Two qubits with ZZ coupling, and two modes with transverse coupling

With Pauli matrices X, Y, Z and untruncated oscillators a and b, in units of a's quantum,
H = 0.5(Z₁ + Z₂) − 0.25Z₁Z₂ + a†a + b†b + (0.6X₁ + 0.3X₂)(a + a†) + 0.4(X₁ − X₂)(b + b†).
Bound the ground energy E from below, by sums of squares and by constraints on the ground state's moments.

Bounds are rounded outwards (lower ones down, upper ones up). Gaps and percentages come from the printed numbers, unless stated otherwise.

H is real and commutes with Z₁Z₂(−1)^(a†a + b†b). A Ritz state with up to 10 quanta gives E ≤ −1.60096463, which is S ≈ 0.351 below the uncoupled level at −1.250. Dropping the squares A†A with A = 0.6X₁ + 0.3X₂ + a and A†A with A = 0.4(X₁ − X₂) + b leaves −0.77 + 0.5(Z₁ + Z₂) − 0.04X₁X₂ − 0.25Z₁Z₂, so E ≥ −2.0208, a gap of 1.2 S.

Any other squares A†A may be dropped too, if what remains acts on the qubits alone. Letting A combine a, a†, b, b† and qubit operators of the same symmetry gives −1.6390, closing 91% of that gap. Further terms in A, the best pair first, with the runners-up in brackets:
Z₁a and Z₁a†: −1.6131, 97% closed (in their place, the pair with Z₁b would reach about −1.6201 and that with Z₁Z₂a −1.6247).
Z₁Z₂b and Z₁Z₂b†: −1.6072, 99% closed (in their place, the pair with Z₂b would reach about −1.6075 and that with Z₂a −1.6089).

Pruned and rounded, such a certificate is H = R + Σ Qᵢⱼvᵢ†vⱼ, with Q positive semidefinite and given by its lower triangle:
v = (X₁, iY₁, X₂, iY₂, iY₁Z₂, a, a†, b, b†),
Q = [0.625; −0.25, 0.131; 0, 0.004, 0.422; 0.004, −0.002, −0.315, 0.278; 0.125, −0.065, 0.002, −0.002, 0.034; 0.458, −0.091, 0.227, −0.075, 0.047, 0.904; 0.142, −0.091, 0.073, −0.075, 0.047, 0, 0.096; 0.304, −0.06, −0.299, 0.097, 0.029, −0.019, 0, 0.933; 0.096, −0.06, −0.101, 0.097, 0.029, 0, 0.019, 0, 0.067].
Expanding reproduces H's terms with oscillators, for example:
X₁a: 0.458 + 0.142 = 0.6
X₂a: 0.227 + 0.073 = 0.3
X₁b: 0.304 + 0.096 = 0.4
X₂b: −0.299 − 0.101 = −0.4
a†a: 0.904 + 0.096 = 1
b†b: 0.933 + 0.067 = 1
iY₁a: 0.091 − 0.091 = 0
iY₂a: 0.075 − 0.075 = 0
iY₁b: 0.06 − 0.06 = 0
iY₂b: −0.097 + 0.097 = 0
What remains is R = −1.653, so E ≥ −1.653. This short version closes 88% of the first gap.

Allowing every A that is linear in the oscillators is the same as minimizing ⟨H⟩ over moments of degree 2 with all ⟨A†A⟩ ≥ 0, and gives −1.6052. An eigenstate also has ⟨[H, O]⟩ = 0, which that optimum violates. Of the most violated cases, these four gain most, with shares from unrounded bounds:
[H, X₁a] = −0.6 − 0.3X₁X₂ − X₁a + iY₁a − 0.5iY₁Z₂a has the mean 0.016. Imposed alone, it closes 3.7% of what is left.
[H, X₁Z₂a] = −0.6Z₂ − 0.3iX₁Y₂ − 0.5iY₁a − X₁Z₂a + iY₁Z₂a − 0.6i(X₁Y₂a² + X₁Y₂a†a) + 0.8i(X₁Y₂ab + X₁Y₂b†a) has the mean −0.016. Imposed alone, it closes 3.0% of what is left.
[H, X₁b] = −0.4 + 0.4X₁X₂ − X₁b + iY₁b − 0.5iY₁Z₂b has the mean 0.012. Imposed alone, it closes 1.9% of what is left.
[H, X₁Z₂b] = −0.4Z₂ + 0.4iX₁Y₂ − 0.5iY₁b − X₁Z₂b + iY₁Z₂b − 0.6i(X₁Y₂ab + X₁Y₂a†b) + 0.8i(X₁Y₂b² + X₁Y₂b†b) has the mean −0.012. Imposed alone, it closes 1.4% of what is left.
A ground state has ⟨O†[H, O]⟩ ≥ 0 as well, since O cannot lower its energy. The cases that limit the fourth moments are
O = a²: ⟨1.2X₁a†²a + 0.6X₂a†²a + 2a†²a²⟩ ≤ 0.
O = ab: ⟨0.4(X₁a†b†a − X₂a†b†a) + 0.6X₁a†b†b + 0.3X₂a†b†b + 2a†b†ab⟩ ≤ 0.
O = b²: ⟨0.8(X₁b†²b − X₂b†²b) + 2b†²b²⟩ ≤ 0.

In the table O runs over the products whose commutator fits the degree, and ⟨Oᵢ†[H, Oⱼ]⟩ is a positive matrix.
constraints | moments | lower bound | gap/S | time
degree 2: squares | 65 | −1.6052 | 0.012 | 20 ms
and [H, O] | 65 | −1.6033 | 0.0067 | 20 ms
and O†[H, O] | 65 | −1.6032 | 0.0064 | 60 ms
degree 4: squares alone | 291 | −1.6052 | 0.012 | 0.3 s
and O†[H, O] for O = a², ab, b² | 291 | −1.601044 | 2.3e-4 | 0.2 s
and [H, O] | 291 | −1.601008 | 1.2e-4 | 0.3 s
and O†[H, O] | 291 | −1.60096467 | 1.1e-7 | 0.8 s
Squares of degree 4 alone gain nothing, as their quartic terms cannot cancel. The solver's residuals are bounded with the ground state's ‖aᵏψ‖ ≤ 0.9ᵏ and ‖bᵏψ‖ ≤ 0.8ᵏ, which follow from taking those powers for O. Maximizing ⟨H⟩ under the last row's constraints gives E ≤ −1.6009646 with no trial state.

With ⟨H⟩ held below the Ritz bound, the sixth row encloses these moments of the equal mixture of ground states:
moment | first row's optimum (uncertified) | proved
⟨Z₁⟩ | −0.788 | [−0.7948, −0.7945]
⟨Z₂⟩ | −0.902 | [−0.9033, −0.9031]
⟨Z₁Z₂⟩ | 0.719 | [0.7261, 0.7263]
⟨X₁a⟩ | −0.348 | [−0.3337, −0.3335]
⟨X₂a⟩ | −0.165 | [−0.1643, −0.1641]
⟨X₁b⟩ | −0.212 | [−0.2017, −0.2015]
⟨X₂b⟩ | 0.180 | [0.1772, 0.1774]
⟨a²⟩ | 0.258 | [0.2493, 0.2495]
⟨a†a⟩ | 0.160 | [0.1489, 0.1492]